Ground-state bootstrap of a circuit of four Josephson junctions on three islands

Superconducting islands 1, 2 and 3 and the ground, 0, are joined by the junctions 1–0, 1–3 (flux phase π), 2–3 (area 0.75) and 3–0. A junction of the default area, 1, has capacitance C and Josephson energy 0.5, in units of e²/2C. A further capacitance C joins each of 1–2 and 2–3. H = 4nᵀc⁻¹n + V, where c is the capacitance matrix in units of C, nⱼ = −i ∂/∂φⱼ counts Cooper pairs, with no cut-off, and
  V = −0.5 cos φ₁ − 0.5 cos φ₃ + 0.5 cos(φ₁ − φ₃) − 0.375 cos(φ₂ − φ₃).
Bound the ground energy E₀ on both sides.

Bounds, including derived ones, are rounded outwards (lower ones down, upper ones up). Gaps and growth factors come from the printed numbers.

Here c = [3, −1, −1; −1, 2.75, −1.75; −1, −1.75, 3.75], so the charging energy is (116n₁² + 176n₁n₂ + 144n₁n₃ + 164n₂² + 200n₂n₃ + 116n₃²)/47. The ground state is invariant under (φ₁, φ₂, φ₃) → (−φ₁, −φ₂, −φ₃). For an angle θ, write i[H, θ] = 2κm with [θ, m] = i, and V′ = i[m, V]. The stationarity of m sin tθ is the recursion 2κt⟨m cos tθ m⟩ = ⟨V′ sin tθ⟩ − ½κt³⟨cos tθ⟩. For instance, at t = 1:
  θ = φ₁: κ = 116/47, m = (29n₁ + 22n₂ + 18n₃)/29, V′ = (29 sin φ₁ + 18 sin φ₃ − 11 sin(φ₁ − φ₃) + 3 sin(φ₂ − φ₃))/58
    ⟨m cos θ m⟩ = (1363 − 6728⟨cos φ₁⟩ − 517⟨cos φ₃⟩ − 1363⟨cos 2φ₁⟩ − 846⟨cos(φ₁ + φ₃)⟩ + 846⟨cos(φ₁ − φ₃)⟩ + 517⟨cos(2φ₁ − φ₃)⟩ − 141⟨cos(φ₁ + φ₂ − φ₃)⟩ + 141⟨cos(φ₁ − φ₂ + φ₃)⟩)/26912
  θ = φ₁ − φ₃: κ = 88/47, m = (11n₁ − 3n₂ − 11n₃)/22, V′ = (11 sin φ₁ − 11 sin φ₃ − 22 sin(φ₁ − φ₃) + 6 sin(φ₂ − φ₃))/44
    ⟨m cos θ m⟩ = (−1034 + 517⟨cos φ₁⟩ + 517⟨cos φ₃⟩ − 3872⟨cos(φ₁ − φ₃)⟩ + 282⟨cos(φ₁ − φ₂)⟩ − 517⟨cos(2φ₁ − φ₃)⟩ − 517⟨cos(φ₁ − 2φ₃)⟩ + 1034⟨cos(2φ₁ − 2φ₃)⟩ − 282⟨cos(φ₁ + φ₂ − 2φ₃)⟩)/15488

For a real periodic F, H is the local energy ε = (H exp F)/exp F plus a positive form in the operators ∂ⱼ − ∂ⱼF. Take
  F = 0.15 cos φ₁ + 0.15 cos φ₃ − 0.19 cos(φ₁ − φ₃) + 0.18 cos(φ₂ − φ₃)
  ∂₁F = −0.15 sin φ₁ + 0.19 sin(φ₁ − φ₃)
  ∂₂F = −0.18 sin(φ₂ − φ₃)
  ∂₃F = −0.15 sin φ₃ − 0.19 sin(φ₁ − φ₃) + 0.18 sin(φ₂ − φ₃)
  ε = (−27472 − 24230 cos φ₁ − 2160 cos φ₂ − 24230 cos φ₃ + 6525 cos 2φ₁ + 8100 cos(φ₁ + φ₃) + 25800 cos(φ₁ − φ₃) + 5472 cos(φ₁ − φ₂) − 16125 cos(φ₂ − φ₃) + 6525 cos 2φ₃ − 6270 cos(2φ₁ − φ₃) + 2160 cos(φ₁ + φ₂ − φ₃) − 6270 cos(φ₁ − 2φ₃) − 2160 cos(φ₁ − φ₂ + φ₃) + 2160 cos(φ₂ − 2φ₃) + 7942 cos(2φ₁ − 2φ₃) − 5472 cos(φ₁ + φ₂ − 2φ₃) + 6480 cos(2φ₂ − 2φ₃))/235000
A sum of squares proves ε ≥ −0.31, so E₀ ≥ −0.31.

At level L, an operator O combines products of up to L of V's exponentials, and of up to L − 1 with one nⱼ. Every state has ⟨O†O⟩ ≥ 0, and the ground state is stationary and has ⟨O†[H, O]⟩ ≥ 0 too. The least and greatest ⟨H⟩ that they allow bound E₀, by exactly checked semidefinite duals. The gap is from the lower bound to the best trial energy, relative to the energy gained from V, −E₀ ≈ 0.174.

L | operators | lower, from ⟨O†O⟩ alone | lower | upper | gap | seconds
1 | 12 | −0.289 | −0.200 | none | 0.15 | 0.09
2 | 62 | −0.1753 | −0.173877 | 1.246 | 3.7×10⁻⁴ | 8

Trial states give E₀ ≤ −0.083 (a product state) and E₀ ≤ −0.173813 (all |nⱼ| ≤ 9). The bootstrap's upper bound can't pass about 0.51, the ground energy with n shifted by (0, 0.5, 0), whose commutators are the same. With constraints left out at level 2:

restriction | lower | distance from the best trial energy grows by
no exponential multiplies an nⱼ | −0.1763 | ×39
⟨O†[H, O]⟩ ≥ 0 only at level 1, stationarity kept | −0.1752 | ×22
no product of two exponentials | −0.1765 | ×42
no new operator uses φ₁ − φ₃ | −0.1771 | ×51
no new operator uses φ₃ | −0.1759 | ×33

The constraints bound other means too. The last two columns are uncertified.

mean of | certified at level 2, with ⟨H⟩ ≤ the trial energy | an optimum of ⟨O†O⟩ ≥ 0 at level 1 | product state
cos φ₁ | [0.1362, 0.1394] | 0.20 | 0.16
cos(φ₁ − φ₃) | [−0.1989, −0.1941] | −0.28 | 0.028
cos(φ₂ − φ₃) | [0.2114, 0.2158] | 0.35 | 0.0030
cos φ₃ | [0.1362, 0.1394] | 0.20 | 0.17
n₁² | [0.0345, 0.0357] | 0.046 | 0.014
n₁n₂ | [−0.00076, −0.00049] | −0.0074 | 0 within 10⁻⁴
n₃² | [0.0566, 0.0580] | 0.068 | 0.014

O = −0.1 sin φ₁ + 0.1 sin φ₃ − 0.4 sin(φ₁ − φ₃) − sin(φ₂ − φ₃) has zero mean, ⟨O[H, O]⟩ ≤ 1.036 and ⟨O²⟩ ≥ 0.587, so E₁ − E₀ ≤ 1.765 (diagonalization gives 1.675). With a flux phase of 0 on junction 1–3 instead, level 2 and a trial state put E₀ in [−0.23980, −0.23960], lower by at least 0.0657. Second-order perturbation theory gives −0.2094, which is provably too low.